Driven two-mode Jaynes–Cummings model with a Stark term: lowest level of a sector

A doublet (σz = ±1, σ₊ = σ₋† = |↑⟩⟨↓|) couples to untruncated oscillators a and b. In units of a's quantum,
H = a†a + b†b + 0.5σz + 0.25σz a†a + 0.3(abσ₊ + a†b†σ₋) + (σ₊ + σ₋).
Enclose the lowest energy E among the states that H connects to |0,0,↓⟩ (no quanta in a, none in b).

Bounds are rounded outwards (lower ones down, upper ones up). Gaps, misses and percentage errors come from the printed numbers.

abσ₊ annihilates |0,0,↓⟩, and σ₊ and a†b†σ₋ alternately generate |0,0,↓⟩, |0,0,↑⟩, |1,1,↓⟩, |1,1,↑⟩, |2,2,↓⟩, …. In this chain d(n) = ⟨n|H|n⟩ and β(n) = ⟨n−1|H|n⟩², counting sites from 0.
|j,j,↓⟩: d(2j) = j + j − 0.5 − 0.25j = 1.75j − 0.5, β(2j) = 0.09j².
|j,j,↑⟩: d(2j+1) = j + j + 0.5 + 0.25j = 2.25j + 0.5, β(2j+1) = 1.
Thus d = −0.5, 0.5, 1.25, 2.75, 3, 5, 4.75, 7.25, … and β = 0, 1, 0.09, 1, 0.36, 1, 0.81, 1, ….

For any weight q > 0, a link can lower the energy by at most qψ(n)² + (β/q)ψ(n−1)², by a completed square. So H ≥ diag R, with R(n) = d(n) − q(n) − β(n+1)/q(n+1) and q(0) = 0. The weights q(2j) = 1.6j and q(2j+1) = 1.6 give
R(2j) = 1.75j − 0.5 − 1.6j − 0.625 = 0.15j − 1.125,
R(2j+1) = 2.25j + 0.5 − 1.6 − 0.05625(j+1) = 2.19375j − 1.15625.
So R = −1.125, −1.15625, −0.975, 1.0375, −0.825, … and E ≥ R(1) = −1.15625.

Now keep sites 0 to 3 exact. For the tail, q(2j) = 1.6j and q(2j+1) = 3.2 give
R(2j) = 1.75j − 0.5 − 1.6j − 0.3125 = 0.15j − 0.8125,
R(2j+1) = 2.25j + 0.5 − 3.2 − 0.05625(j+1) = 2.19375j − 2.75625.
Beyond site 3, R(n) ≥ R(4) = −0.5125 ≥ x = −1.131, so there the pivots of H − x, eliminated inwards by p(n) = d(n) − x − β(n+1)/p(n+1), are at least q(n). From q(4) = 3.2, rounding down:
p(3): 3.881 − 0.36/3.2 → 3.768
p(2): 2.381 − 1/3.768 → 2.115
p(1): 1.631 − 0.09/2.115 → 1.588
p(0): 0.631 − 1/1.588 → 0.001
All are positive, so E ≥ −1.131. The state ψ = (50, −31, 4, −1) has Σψ² = 3478 and Σdψ² = −1250 + 480.5 + 20 + 2.75 = −746.75, and the links subtract 2(1550√1 + 124√0.09 + 4√1) ≥ 3182.4, so ⟨H⟩ ≤ (−746.75 − 3182.4)/3478 ≤ −1.129.

The coupling lowers the level by S = d(0) − E ≈ 0.630. Each row is a separate certificate, whose pivots keep more digits than the worked ones.
last site kept | lower (pivots) | upper (chain cut there) | gap/S | time
1 | −1.134 | −1.118 | 0.025 | 3 ms
2 | −1.1303 | −1.1286 | 0.0027 | 2 ms
3 | −1.129962 | −1.129917 | 7.1e-5 | 2 ms
4 | −1.1299542 | −1.1299513 | 4.6e-6 | 2 ms
5 | −1.129952813 | −1.129952771 | 6.7e-8 | 2 ms

The bound −1.15625 misses by 4.2% of S, of which 91.8% is ⟨R⟩ − R(1) and 8.2% the dropped squares. Uncertified, ⟨a†a⟩ ≈ 0.00609, ⟨b†b⟩ ≈ 0.00609 and ⟨σz⟩ ≈ −0.434.

Second-order perturbation theory about site 0 gives −0.5 − 1/1 ≈ −1.500, which is too low by 59% of S. Fourth order adds (1/1²)(1/1 − 0.09/1.75) ≈ 0.949, and the sum, −0.551, is too high by 92% of S.

With the couplings scaled by λ, new round weights, and the miss and S taken from each row's upper bound:
λ | bound from the least R | E | its miss/S
0.25 | −0.56250 | [−0.55919, −0.55918] | 5.6%
0.5 | −0.7500 | [−0.7089, −0.7088] | 20%
1.5 | −1.6350 | [−1.6115, −1.6114] | 2.1%
2 | −2.225 | [−2.118, −2.117] | 6.7%
3 | −3.500 | [−3.170, −3.169] | 12%